A wire network of six cells at flux 1/12 per square

· · · 1 ·
· 2 2 3 4
5 6 · · ·

Equal digits mark the unit squares of one cell, and thin wires follow the cells' outlines. With f = 1/12 flux quanta per square, bound the lowest eigenvalue λ of (−i d/ds − a)², where a is the vector potential along a wire and junctions are Kirchhoff. In a superconductor, λ sets the Little–Parks shift of Tc.

Bounds are rounded outwards (lower ones down, upper ones up). Percentages come from the printed bounds.

From the picture's lower left corner, the junctions are at A(3, 2), B(4, 2), C(1, 1), D(2, 1), E(3, 1), F(4, 1), G(1, 0). A ring of length P whose flux is δ from an integer costs at least (2πδ/P)². Share out each wire's kinetic energy among rings:

cells enclosed | wires | P | flux | level | share | share×level ≥
1 | AB AB′ | 4 | 1/12 | π²/576 | 1/2 | 0.0085
2 | AC AE CD DE | 6 | 1/6 | π²/324 | 1/2 | 0.0152
4 | BF BF′ | 4 | 1/12 | π²/576 | 1/2 | 0.0085
5 | CG CG′ | 4 | 1/12 | π²/576 | 1/2 | 0.0085
6 | CD CG DG | 4 | 1/12 | π²/576 | 1/6 | 0.0028
1, 3 | AB′ AE BF EF | 6 | 1/6 | π²/324 | 1/6 | 0.0050
3, 4 | AB AE BF′ EF | 6 | 1/6 | π²/324 | 1/3 | 0.0101
5, 6 | CD CG′ DG | 6 | 1/6 | π²/324 | 1/3 | 0.0101
1, 2, 3, 6 | AB′ AC BF CG DE DG EF | 12 | 5/12 | 25π²/5184 | 1/3 | 0.0158
2, 3, 4, 5, 6 | AB AC BF′ CG′ DE DG EF | 14 | 1/2 | π²/196 | 1/6 | 0.0083

No wire's shares may exceed 1 in all, and each wire collects share×level from every ring through it. The phase θ is for later.

wire | cells beside it | ℓ | θ = 2πf∫x dy | share used | cost per probability
AB | 1, 3 | 1 | 0 | 1 | 0.0085 + 0.0101 + 0.0083 = 0.0269
AB′ | 1 | 3 | −π/6 | 1 | 0.0085 + 0.0050 + 0.0158 = 0.0293
AC | 2 | 3 | −π/6 | 1 | 0.0152 + 0.0158 + 0.0083 = 0.0393
AE | 2, 3 | 1 | −π/2 | 1 | 0.0152 + 0.0050 + 0.0101 = 0.0303
BF | 3, 4 | 1 | −2π/3 | 1 | 0.0085 + 0.0050 + 0.0158 = 0.0293
BF′ | 4 | 3 | −5π/6 | 1 | 0.0085 + 0.0101 + 0.0083 = 0.0269
CD | 2, 6 | 1 | 0 | 1 | 0.0152 + 0.0028 + 0.0101 = 0.0281
CG | 5, 6 | 1 | −π/6 | 1 | 0.0085 + 0.0028 + 0.0158 = 0.0271
CG′ | 5 | 3 | 0 | 1 | 0.0085 + 0.0101 + 0.0083 = 0.0269
DE | 2 | 1 | 0 | 1 | 0.0152 + 0.0158 + 0.0083 = 0.0393
DG | 6 | 2 | −π/3 | 1 | 0.0028 + 0.0101 + 0.0158 + 0.0083 = 0.0370
EF | 3 | 1 | 0 | 1 | 0.0050 + 0.0101 + 0.0158 + 0.0083 = 0.0392

The cheapest wire bounds the whole, so λ ≥ 0.0269, set by AB, BF′ and CG′. From above, London's trial state has constant modulus. If its phase winds (0, 0, 0, 0, 0, 0) times around the cells, its loop currents 2πj obey Kirchhoff's equations, with lengths as resistances and winding − flux as the source:

4j₁ − j₃ = −1/12
6j₂ − j₃ − j₆ = −1/6
−j₁ − j₂ + 4j₃ − j₄ = −1/12
−j₃ + 4j₄ = −1/12
4j₅ − j₆ = −1/12
−j₂ − j₅ + 4j₆ = −1/12

Thus j ≈ (−0.03278, −0.04225, −0.04779, −0.03278, −0.03059, −0.03904), and Σj×(right side) ≈ 0.02229. Times 4π², over the total length 21, this gives λ ≤ 0.04191. The windings (0, 1, 0, 0, 0, 0) give the next-lowest value, 0.2282.

Solving on each wire gives an exact count. The levels below k² number Σ⌊kℓ/π⌋ plus the negative pivots of the Hermitian matrix with diagonal Σ cot kℓ and off-diagonals −Σexp(iθ)/sin kℓ.

Here every kℓ is below π, so only the pivots count.

k | pivots, A to G | count
0.2042 | 12.5, 9.13, 12.2, 9.97, 9.11, 1.94, 0.0022 | 0
0.2043 | 12.5, 9.12, 12.2, 9.97, 9.10, 1.93, −0.0020 | 1

The count gives 0.041697 ≤ λ ≤ 0.041739. The rings reach 64% of that upper bound, and London's exceeds it by 0.41%.

The three methods at this and other fields:

flux f | rings' bound, best shares | λ | London's bound | windings
1/12 | 0.0274 | 0.041697 to 0.041739 | 0.0420 | (0, 0, 0, 0, 0, 0)
1/6 | 0.0983 | 0.162 to 0.163 | 0.168 | (0, 0, 0, 0, 0, 0)
1/4 | 0.137 | 0.230 to 0.231 | 0.246 | (0, 1, 0, 0, 0, 0)
1/3 | 0.0978 | 0.313 to 0.314 | 0.381 | (0, 1, 0, 0, 0, 0)
5/12 | 0.0490 | 0.321 to 0.322 | 0.450 | (0, 1, 1, 0, 1, 0)
1/2 | 0.154 | 0.307 to 0.308 | 0.457 | (0, 1, 1, 0, 1, 0)